BC₃²²⁺ as a chain of two pairs: a lower bound from the local energy, built term by term

An electron moves around these fixed nuclei, with positions (x, y, z) in bohr:
  1: charge 5 at (0, 0, −1.369)
  2: charge 6 at (0, 0, −0.669)
  3: charge 6 at (0, 0, 0.381)
  4: charge 6 at (0, 0, 1.081)
E is the ground-state energy. In atomic units, without the constant repulsion between the nuclei, H = −∇²/2 + V, where V is the sum over the nuclei of −(charge)/(distance from the nucleus). Write Δ for ∇².
A variational calculation with many Gaussians gives E ≈ −35.60 (computed). The task is to prove a lower bound without a basis set.

Terms that are alike share a coefficient, and are written as sums:
  Σ is over all the nuclei
  Σ_A is over nucleus 1
  Σ_B is over nucleus 2
  Σ_C is over nucleus 3
  Σ_D is over nucleus 4
  Σ_L is over the pair (3, 4), 0.70 apart
  Σ_M is over the pair (2, 3), 1.1 apart
Inside a sum, a is the electron's distance from the first nucleus and b from the second. So |∇a| = 1 and Δa = 2/a, and c = ∇a·∇b is the cosine of the angle between the directions to the two nuclei. Also r² = x² + y² + z².

The local energy of φ = exp(−S) is
  W = Hφ/φ = V + ΔS/2 − |∇S|²/2.
For any state ψ, integration by parts gives ⟨ψ|H − W|ψ⟩ = ∫|∇ψ − ψ∇φ/φ|²/2 ≥ 0, so E ≥ inf W (Barta's inequality). Here S must be finite inside the region. It may have cusps, but no kink across a surface, which would add a delta function to W. W is concave in the coefficients of S, so optimizing them is a convex problem with one constraint for each configuration, and only a few constraints are active. Adding a multiple of f to S changes W at the rate Δf/2 − ∇S·∇f. It can raise the best bound by at most its coefficient times the sum of these rates, weighted by the active constraints' Lagrange multipliers. Limits are for ε → 0⁺. Where W diverges, the constraint is that its leading coefficient is not negative, and the rates are those of that coefficient. The rates use the printed coefficients. Multipliers and optimized values are only computed. The multipliers add up to 1, apart from those where W diverges, and negligible ones are left out. “Proved” means that W ≥ the bound was verified for all configurations by interval arithmetic on boxes, with 1/r as a coordinate far away, and with each pole bounded through its coefficient. Proved bounds are rounded down, and the gaps and their percentages come from the bounds and E as printed.

Start with S = α Σ_A(a) + β Σ_B(a) + γ Σ_C(a) + δ Σ_D(a), a product of orbitals on all the nuclei. W's poles at the nuclei must not be negative, so α ≥ 5, β ≥ 6, γ ≥ 6 and δ ≥ 6. But far away all the ∇a are parallel, so |∇S|² tends to at least 529, and the best bound is only −529/2. S needs each cusp only near its own nucleus.

Each new term comes from a scan of simple ones, with additive constants sized from the variational calculation. Every candidate in turn is added, with all the coefficients roughly optimized, and one is picked by how close its bound comes to the computed E, with a penalty for a long formula. The other candidates shown are sampled afterwards, favouring those that gain, but leaving out any that beat it or nearly tie. Pairs of the candidates shown are tried too, though some may be skipped. A pair is kept only if it looks clearly better than those tried that include the term picked and have no tiny coefficient. The search also tries dropping a term that it added earlier. These tries are reported only when they are adopted.

Round 1. About 340 candidates are tried for a term ηf, including these:
  f = ln(Σ(exp(−5a))), for which, with m for the sum, ∇m = Σ((−5 exp(−5a))∇a), Δm = Σ((25 − 10/a) exp(−5a)) and Δf = Δm/m − |∇m|²/m².
  f = √(0.2 + r²), Δf = 3/√(0.2 + r²) − r²/((0.2 + r²)√(0.2 + r²)).
  f = Σ_M((a − b)²), Δf = Σ_M(12 − 4a/b − 4b/a − 4c).
  f = Σ_B(a²/(0.5 + a)), Δf = Σ_B(6/(0.5 + a) − 6a/(0.5 + a)² + 2a²/(0.5 + a)³).
  f = Σ_B(ln(0.5 + a)), Δf = Σ_B(2/(a(0.5 + a)) − 1/(0.5 + a)²).
With all the coefficients optimized again:
  f | best η | bound
  ln(Σ(exp(−5a))) | −1.3 | −36.9
  √(0.2 + r²) | −14 | −68.9
  Σ_M((a − b)²) | −2.6 | −84.9
  Σ_B(a²/(0.5 + a)) | −33 | −75.4
  Σ_B(ln(0.5 + a)) | 17 | −75.8
Keep ln(Σ(exp(−5a))), so that S = α Σ_A(a) + β Σ_B(a) + γ Σ_C(a) + δ Σ_D(a) + η ln(Σ(exp(−5a))).
With η = −1.25, δ = 0.7, γ = −0.03, β = −0.03 and α = 0.5, E ≥ −36.98 is proved, which leaves a gap of 1.4 to the computed E.
At the optimum, the active constraints are:
  (1) (0.255, 0, 0.665), 0.38 from nucleus 3: multiplier 0.9
  (2) (0, 0, −0.81), 0.14 from nucleus 2: multiplier 0.1
  (3) (ε, 0, 0.381), on nucleus 3: εW → γ − 4.83η − 6 (to three digits), multiplier 1
  (4) (ε, 0, −0.669), on nucleus 2: εW → β − 4.83η − 6 (to three digits), multiplier 0.46

Round 2. About 330 candidates are tried for a term ζf, including these:
  f = z²/(0.05 + r²), Δf = 2/(0.05 + r²) − 14z²/(0.05 + r²)² + 8r²z²/(0.05 + r²)³.
  f = ln(Σ_A(exp(−6a)) + Σ_B(exp(−6a)) + 10 Σ_C(exp(−6a)) + Σ_D(exp(−6a))).
  f = z²/(0.2 + r²), Δf = 2/(0.2 + r²) − 14z²/(0.2 + r²)² + 8r²z²/(0.2 + r²)³.
  f = ln(Σ_A(exp(−5a)) + Σ_B(exp(−5a)) + Σ_C(exp(−5a)) + 0.2 Σ_D(exp(−5a))).
With all the coefficients optimized again:
  f | rates at (1), (2), (3), (4) | weighted sum | best ζ | bound
  z²/(0.05 + r²) | −0.33, −3.7, 0, 0 | −0.67 | no gain (meaning under about 1% of what is left to gain)
  ln(Σ_A(exp(−6a)) + Σ_B(exp(−6a)) + 10 Σ_C(exp(−6a)) + Σ_D(exp(−6a))) | 6.7, −9.0, −6.0, −5.8 | −3.5 | −0.35 | −36.31
  z²/(0.2 + r²) | −0.92, −4.6, 0, 0 | −1.3 | −0.27 | −36.84
  ln(Σ_A(exp(−5a)) + Σ_B(exp(−5a)) + Σ_C(exp(−5a)) + 0.2 Σ_D(exp(−5a))) | 6.4, −7.9, −4.9, −4.8 | −2.1 | −0.73 | −36.18
Keep ln(Σ_A(exp(−5a)) + Σ_B(exp(−5a)) + Σ_C(exp(−5a)) + 0.2 Σ_D(exp(−5a))), so that S = α Σ_A(a) + β Σ_B(a) + γ Σ_C(a) + δ Σ_D(a) + η ln(Σ(exp(−5a))) + ζ ln(Σ_A(exp(−5a)) + Σ_B(exp(−5a)) + Σ_C(exp(−5a)) + 0.2 Σ_D(exp(−5a))).
With ζ = −0.73, η = −0.53, δ = 0.62, γ = −0.167, β = −0.06 and α = 0.48, E ≥ −36.2 is proved, which leaves a gap of 0.60.
At the optimum, the active constraints are:
  (1) (0.26, 0, 0.58), 0.33 from nucleus 3: multiplier 0.62
  (2) (0, 0, 0.1), 0.28 from nucleus 3: multiplier 0.2
  (3) (0.18, 0, 0.98), 0.21 from nucleus 4: multiplier 0.12
  (4) (0.09, 0, −0.84), 0.19 from nucleus 2: multiplier 0.06
  (5) (ε, 0, 0.381), on nucleus 3: εW → γ − 4.83η − 4.94ζ − 6 (to three digits), multiplier 2

Round 3. About 330 candidates are tried for a term κf, including these:
  f = Σ_L(1/(0.05 + ab)), Δf = Σ_L(−2a/(b(0.05 + ab)²) − 2b/(a(0.05 + ab)²) − 2c/(0.05 + ab)² + 2a²/(0.05 + ab)³ + 2b²/(0.05 + ab)³ + 4abc/(0.05 + ab)³).
  f = ln(Σ_A(exp(−5a)) + Σ_B(exp(−5a)) + Σ_C(exp(−5a)) + 30 Σ_D(exp(−5a))).
  f = ln(Σ_A(exp(−3a)) + Σ_B(exp(−3a)) + Σ_C(exp(−3a)) + 30 Σ_D(exp(−3a))).
  f = ln(Σ_A(exp(−12a)) + Σ_B(exp(−12a)) + 0.1 Σ_C(exp(−12a)) + Σ_D(exp(−12a))).
  f = Σ_L(1/(0.2 + ab)), Δf = Σ_L(−2a/(b(0.2 + ab)²) − 2b/(a(0.2 + ab)²) − 2c/(0.2 + ab)² + 2a²/(0.2 + ab)³ + 2b²/(0.2 + ab)³ + 4abc/(0.2 + ab)³).
With all the coefficients optimized again:
  f | rates at (1), (2), (3), (4), (5) | weighted sum | best κ | bound
  Σ_L(1/(0.05 + ab)) | 45, 64, 65, 2.3, −280 | −510 | −0.00019 | −36.16
  ln(Σ_A(exp(−5a)) + Σ_B(exp(−5a)) + Σ_C(exp(−5a)) + 30 Σ_D(exp(−5a))) | −3.6, 15, −0.51, −0.53, −2.6 | −4.5 | −0.035 | −36.03
  ln(Σ_A(exp(−3a)) + Σ_B(exp(−3a)) + Σ_C(exp(−3a)) + 30 Σ_D(exp(−3a))) | −3.4, 11, −0.28, −0.37, −0.64 | −1.2 | −0.14 | −35.99
  ln(Σ_A(exp(−12a)) + Σ_B(exp(−12a)) + 0.1 Σ_C(exp(−12a)) + Σ_D(exp(−12a))) | 49, 26, −1.4, −4.3, −12 | 11 | 0.011 | −36.09
  Σ_L(1/(0.2 + ab)) | 13, 23, 10, 2.0, −17 | −20 | −0.0087 | −36.13
Keep ln(Σ_A(exp(−3a)) + Σ_B(exp(−3a)) + Σ_C(exp(−3a)) + 30 Σ_D(exp(−3a))), so that S = α Σ_A(a) + β Σ_B(a) + γ Σ_C(a) + δ Σ_D(a) + η ln(Σ(exp(−5a))) + ζ ln(Σ_A(exp(−5a)) + Σ_B(exp(−5a)) + Σ_C(exp(−5a)) + 0.2 Σ_D(exp(−5a))) + κ ln(Σ_A(exp(−3a)) + Σ_B(exp(−3a)) + Σ_C(exp(−3a)) + 30 Σ_D(exp(−3a))).
With κ = −0.14, ζ = −0.73, η = −0.466, δ = 0.25, γ = 0.053, β = −0.06 and α = 0.452, E ≥ −36 is proved, which leaves a gap of 0.40.

So far, S = 0.452 Σ_A(a) − 0.06 Σ_B(a) + 0.053 Σ_C(a) + 0.25 Σ_D(a) − 0.466 ln(Σ(exp(−5a))) − 0.73 ln(Σ_A(exp(−5a)) + Σ_B(exp(−5a)) + Σ_C(exp(−5a)) + 0.2 Σ_D(exp(−5a))) − 0.14 ln(Σ_A(exp(−3a)) + Σ_B(exp(−3a)) + Σ_C(exp(−3a)) + 30 Σ_D(exp(−3a)))
gives E ≥ −36. The gap is 1.1% of the binding energy, −E.

The search went further. Those steps are left out, as each gained little or was not proved, but they did lead to a better bound. The best one proved is E ≥ −35.96, which leaves a gap of 0.36, and comes from
  S = 0.466 Σ_A(a) − 0.07 Σ_B(a) + 0.05 Σ_C(a) + 0.23 Σ_D(a) − 0.426 ln(Σ(exp(−5a))) − 0.73 ln(Σ_A(exp(−5a)) + Σ_B(exp(−5a)) + Σ_C(exp(−5a)) + 0.2 Σ_D(exp(−5a))) − 0.15 ln(Σ_A(exp(−3a)) + Σ_B(exp(−3a)) + Σ_C(exp(−3a)) + 30 Σ_D(exp(−3a))) − 0.016 ln(Σ_A(exp(−12a)) + Σ_B(exp(−12a)) + 5 Σ_C(exp(−12a)) + Σ_D(exp(−12a))).